Order of two Bloch levels at M in a hexagonal lattice with space group P6₃

A particle in the infinite continuum has H = −∇² + V, with

V = −0.1 C₁ − 0.1 C₂ − 0.05 C₃
C₁ = [sin x − sin y − sin(x − y)] cos z
C₂ = [cos x + cos y + cos(x − y)] sin 2z
C₃ = [sin(2x − y) − sin(x − 2y) − sin(x + y)] sin z

The coordinates are the phases bᵢ·r of the cell's reciprocal basis, so ∇² = ∂x² + ∂x∂y + ∂y² + 0.25∂z², with energies in units of ħ²b₁²/2m. Reciprocal vectors G = (h, j, l) have integer entries, and |G|² = h² + hj + j² + 0.25l².

At Bloch vector k = (1/2, 0, 0), sector A is even under (x, y, z) → (−x, −y, z + π). Sector B is odd under (−x, −y, z + π). Bound their lowest levels, E_A and E_B, and Δ = E_B − E_A.

Bounds are rounded outwards (lower ones down, upper ones up), and each term in a sum's upper bound is rounded up. Percentages, and bounds on Δ for this V, come from the printed numbers.

Term by term V ≥ −(0.1×3 + 0.1×3 + 0.05×3) = −0.75, and subdividing the cell proves V ≥ v = −0.356.

Sector A has symmetrized waves of kinetic energy 0.25, 0.5, 0.5, …, of which 16 are needed.

function | kinetic energy t | mean square
f₁ = cos(x/2) | 0.25 | 1/2
f₂ = sin(x/2) cos z | 0.5 | 1/4
f₃ = cos(x/2) sin 2z | 1.25 | 1/4
f₄ = cos(x/2 − y) sin 2z | 1.75 | 1/4
f₅ = sin(3x/2 − y) sin z | 2 | 1/4
f₆ = sin(3x/2 − y) cos z | 2 | 1/4
f₇ = sin(x/2 + y) sin z | 2 | 1/4
f₈ = sin(x/2 + y) cos z | 2 | 1/4
f₉ = sin(3x/2) cos z | 2.5 | 1/4
f₁₀ = cos(3x/2 − y) sin 2z | 2.75 | 1/4
f₁₁ = cos(x/2 + y) sin 2z | 2.75 | 1/4
f₁₂ = cos(3x/2) sin 2z | 3.25 | 1/4
f₁₃ = sin(3x/2 − 2y) sin z | 3.5 | 1/4
f₁₄ = sin(x/2 − 2y) sin z | 3.5 | 1/4
f₁₅ = sin(5x/2 − y) sin z | 5 | 1/4
f₁₆ = sin(3x/2 + y) sin z | 5 | 1/4

C₁f₁ = (1/2) f₂ − (1/2) f₆ − (1/2) f₈ + (1/2) f₉
C₂f₁ = (1/2) f₃ + f₄ + (1/2) f₁₀ + (1/2) f₁₁ + (1/2) f₁₂
C₃f₁ = (1/2) f₅ − (1/2) f₇ − (1/2) f₁₃ − (1/2) f₁₄ + (1/2) f₁₅ − (1/2) f₁₆
Vf₁ = −0.05 f₂ − 0.05 f₃ − 0.1 f₄ − 0.025 f₅ + 0.05 f₆ + 0.025 f₇ + 0.05 f₈ − 0.05 f₉ − 0.05 f₁₀ − 0.05 f₁₁ − 0.05 f₁₂ + 0.025 f₁₃ + 0.025 f₁₄ − 0.025 f₁₅ + 0.025 f₁₆

So f₁ has energy θ = 0.25, and squared couplings (after normalization) w₂ = 0.05²/2 = 0.00125, w₃ = 0.05²/2 = 0.00125, w₄ = 0.1²/2 = 0.005, w₅ = 0.025²/2 = 0.0003125, w₆ = 0.05²/2 = 0.00125, w₇ = 0.025²/2 = 0.0003125, w₈ = 0.05²/2 = 0.00125, w₉ = 0.05²/2 = 0.00125, w₁₀ = 0.05²/2 = 0.00125, w₁₁ = 0.05²/2 = 0.00125, w₁₂ = 0.05²/2 = 0.00125, w₁₃ = 0.025²/2 = 0.0003125, w₁₄ = 0.025²/2 = 0.0003125, w₁₅ = 0.025²/2 = 0.0003125 and w₁₆ = 0.025²/2 = 0.0003125. W = V − v is nonnegative with mean 0.356 in f₁, so Cauchy–Schwarz gives W ≥ |Wf₁⟩⟨Wf₁|/⟨f₁, Wf₁⟩ (Aronszajn). This rank-one term lifts the lowest level of −∇² + v from −0.106 to at least E, for any E between that and the next level, 0.144, at which Σ w/(t + v − E) ≤ 0.356²/(E + 0.106) − 0.356. At E = 0.13 the left side is 0.00125/0.014 + 0.00125/0.764 + 0.005/1.264 + 0.003125/1.514 + 0.00125/2.014 + 0.0025/2.264 + 0.00125/2.764 + 0.000625/3.014 + 0.000625/4.514 ≤ 0.090 + 0.002 + 0.004 + 0.003 + 0.001 + 0.002 + 0.001 + 0.001 + 0.001 = 0.105 and the right is at least 0.181, so E_A ≥ 0.13. V averages 0 in f₂, so f₁ + u f₂ has energy (0.25 − 0.05 u + 0.25 u²)/(1 + 0.5 u²), and u = 0.2 gives E_A ≤ 0.25.

Sector B starts at t = 0.25, 0.5, 0.5, …, of which 16 are needed.

function | t | mean square
g₁ = sin(x/2) | 0.25 | 1/2
g₂ = cos(x/2) cos z | 0.5 | 1/4
g₃ = cos(x/2 − y) cos z | 1 | 1/4
g₄ = sin(x/2) sin 2z | 1.25 | 1/4
g₅ = cos(3x/2 − y) cos z | 2 | 1/4
g₆ = cos(3x/2 − y) sin z | 2 | 1/4
g₇ = cos(x/2 + y) cos z | 2 | 1/4
g₈ = cos(x/2 + y) sin z | 2 | 1/4
g₉ = cos(3x/2) cos z | 2.5 | 1/4
g₁₀ = sin(3x/2 − y) sin 2z | 2.75 | 1/4
g₁₁ = sin(x/2 + y) sin 2z | 2.75 | 1/4
g₁₂ = sin(3x/2) sin 2z | 3.25 | 1/4
g₁₃ = cos(3x/2 − 2y) sin z | 3.5 | 1/4
g₁₄ = cos(x/2 − 2y) sin z | 3.5 | 1/4
g₁₅ = cos(5x/2 − y) sin z | 5 | 1/4
g₁₆ = cos(3x/2 + y) sin z | 5 | 1/4

C₁g₁ = (1/2) g₂ − g₃ + (1/2) g₅ + (1/2) g₇ − (1/2) g₉
C₂g₁ = −(1/2) g₄ + (1/2) g₁₀ + (1/2) g₁₁ + (1/2) g₁₂
C₃g₁ = (1/2) g₆ − (1/2) g₈ + (1/2) g₁₃ − (1/2) g₁₄ − (1/2) g₁₅ + (1/2) g₁₆
Vg₁ = −0.05 g₂ + 0.1 g₃ + 0.05 g₄ − 0.05 g₅ − 0.025 g₆ − 0.05 g₇ + 0.025 g₈ + 0.05 g₉ − 0.05 g₁₀ − 0.05 g₁₁ − 0.05 g₁₂ − 0.025 g₁₃ + 0.025 g₁₄ + 0.025 g₁₅ − 0.025 g₁₆

Here θ = 0.25, and w₂ = 0.05²/2 = 0.00125, w₃ = 0.1²/2 = 0.005, w₄ = 0.05²/2 = 0.00125, w₅ = 0.05²/2 = 0.00125, w₆ = 0.025²/2 = 0.0003125, w₇ = 0.05²/2 = 0.00125, w₈ = 0.025²/2 = 0.0003125, w₉ = 0.05²/2 = 0.00125, w₁₀ = 0.05²/2 = 0.00125, w₁₁ = 0.05²/2 = 0.00125, w₁₂ = 0.05²/2 = 0.00125, w₁₃ = 0.025²/2 = 0.0003125, w₁₄ = 0.025²/2 = 0.0003125, w₁₅ = 0.025²/2 = 0.0003125 and w₁₆ = 0.025²/2 = 0.0003125. Now W has mean 0.356, and E = 0.13 lies between −0.106 and 0.144. The sum is 0.00125/0.014 + 0.005/0.514 + 0.00125/0.764 + 0.003125/1.514 + 0.00125/2.014 + 0.0025/2.264 + 0.00125/2.764 + 0.000625/3.014 + 0.000625/4.514 ≤ 0.090 + 0.010 + 0.002 + 0.003 + 0.001 + 0.002 + 0.001 + 0.001 + 0.001 = 0.111, against 0.356²/0.236 − 0.356 ≥ 0.181, so E_B ≥ 0.13. V averages 0 in g₃, so g₁ + u g₃ has energy (0.25 + 0.1 u + 0.5 u²)/(1 + 0.5 u²), and u = −0.13 gives E_B ≤ 0.25.

So far −0.12 ≤ Δ ≤ 0.12, which leaves the order open. Now let P project on a sector's n functions of least kinetic energy, listed above or not. Ritz's upper bound ignores the rest. Schur's lower bound keeps the couplings to them, but lowers V to −0.356 among them. Aronszajn's lowers W = V + 0.356 ≥ 0 to WP(PWP)⁻¹PW, and also bounds the second level, which Temple's inequality needs.

sector | n | Ritz (upper) | Schur | Aronszajn | Temple | (upper − best lower)/splitting | time
A | 1 | 0.25 | 0.13 | 0.13 | no bound | 3787% | 4 ms
A | 3 | 0.246 | 0.233 | 0.233 | 0.118 | 410% | 5 ms
A | 8 | 0.2438 | 0.2344 | 0.2347 | 0.1763 | 287% | 6 ms
A | 21 | 0.2379 | 0.2359 | 0.2359 | 0.2156 | 63% | 10 ms
A | 47 | 0.23635 | 0.23619 | 0.23619 | 0.23336 | 5.0% | 19 ms
A | 107 | 0.23620970 | 0.23620919 | 0.23620919 | 0.23619036 | 0.016% | 54 ms
A | 205 | 0.23620922 | 0.23620921 | 0.23620921 | 0.23620889 | 0.00032% | 0.2 s
B | 1 | 0.25 | 0.13 | 0.13 | no bound | 3787% | 5 ms
B | 3 | 0.246 | 0.226 | 0.227 | 0.140 | 600% | 5 ms
B | 8 | 0.2373 | 0.2322 | 0.2323 | 0.1947 | 158% | 7 ms
B | 21 | 0.2349 | 0.2327 | 0.2328 | 0.2124 | 66% | 8 ms
B | 47 | 0.23318 | 0.23302 | 0.23303 | 0.23040 | 4.7% | 17 ms
B | 107 | 0.23304104 | 0.23304061 | 0.23304061 | 0.23302546 | 0.014% | 54 ms
B | 205 | 0.23304064 | 0.23304063 | 0.23304063 | 0.23304032 | 0.00032% | 0.2 s

Hence −0.00316859 ≤ Δ ≤ −0.00316857, and B is lower. Among all the levels at this k (uncertified), E_A is band 2 and E_B is band 1.

First-order perturbation theory gives Δ = 0, missing the splitting. Second order gives 0.25 − 0.00125/0.25 − 0.00125/1 − 0.005/1.5 − 0.003125/1.75 − 0.00125/2.25 − 0.0025/2.5 − 0.00125/3 − 0.000625/3.25 − 0.000625/4.75 ≈ 0.236335 for A, which is provably too high, by about 4.0% of |Δ|. For B it gives 0.25 − 0.00125/0.25 − 0.005/0.75 − 0.00125/1 − 0.003125/1.75 − 0.00125/2.25 − 0.0025/2.5 − 0.00125/3 − 0.000625/3.25 − 0.000625/4.75 ≈ 0.233002, which is provably too low, by about 1.2% of |Δ|.

By Hellmann–Feynman, ⟨C⟩ is a level's slope in that term's amplitude. Every term has mean 0 in f₁ and g₁. The means in the converged states are uncertified, and the last column is proved.

term | mean in state A | in state B | Δ without the term
C₁ | 0.15 | 0.27 | [0.00336, 0.00337]
C₂ | 0.12 | 0.06 | [−0.00627, −0.00626]
C₃ | 0.03 | 0.03 | [−0.00318, −0.00317]

Removing C₁ reverses the order.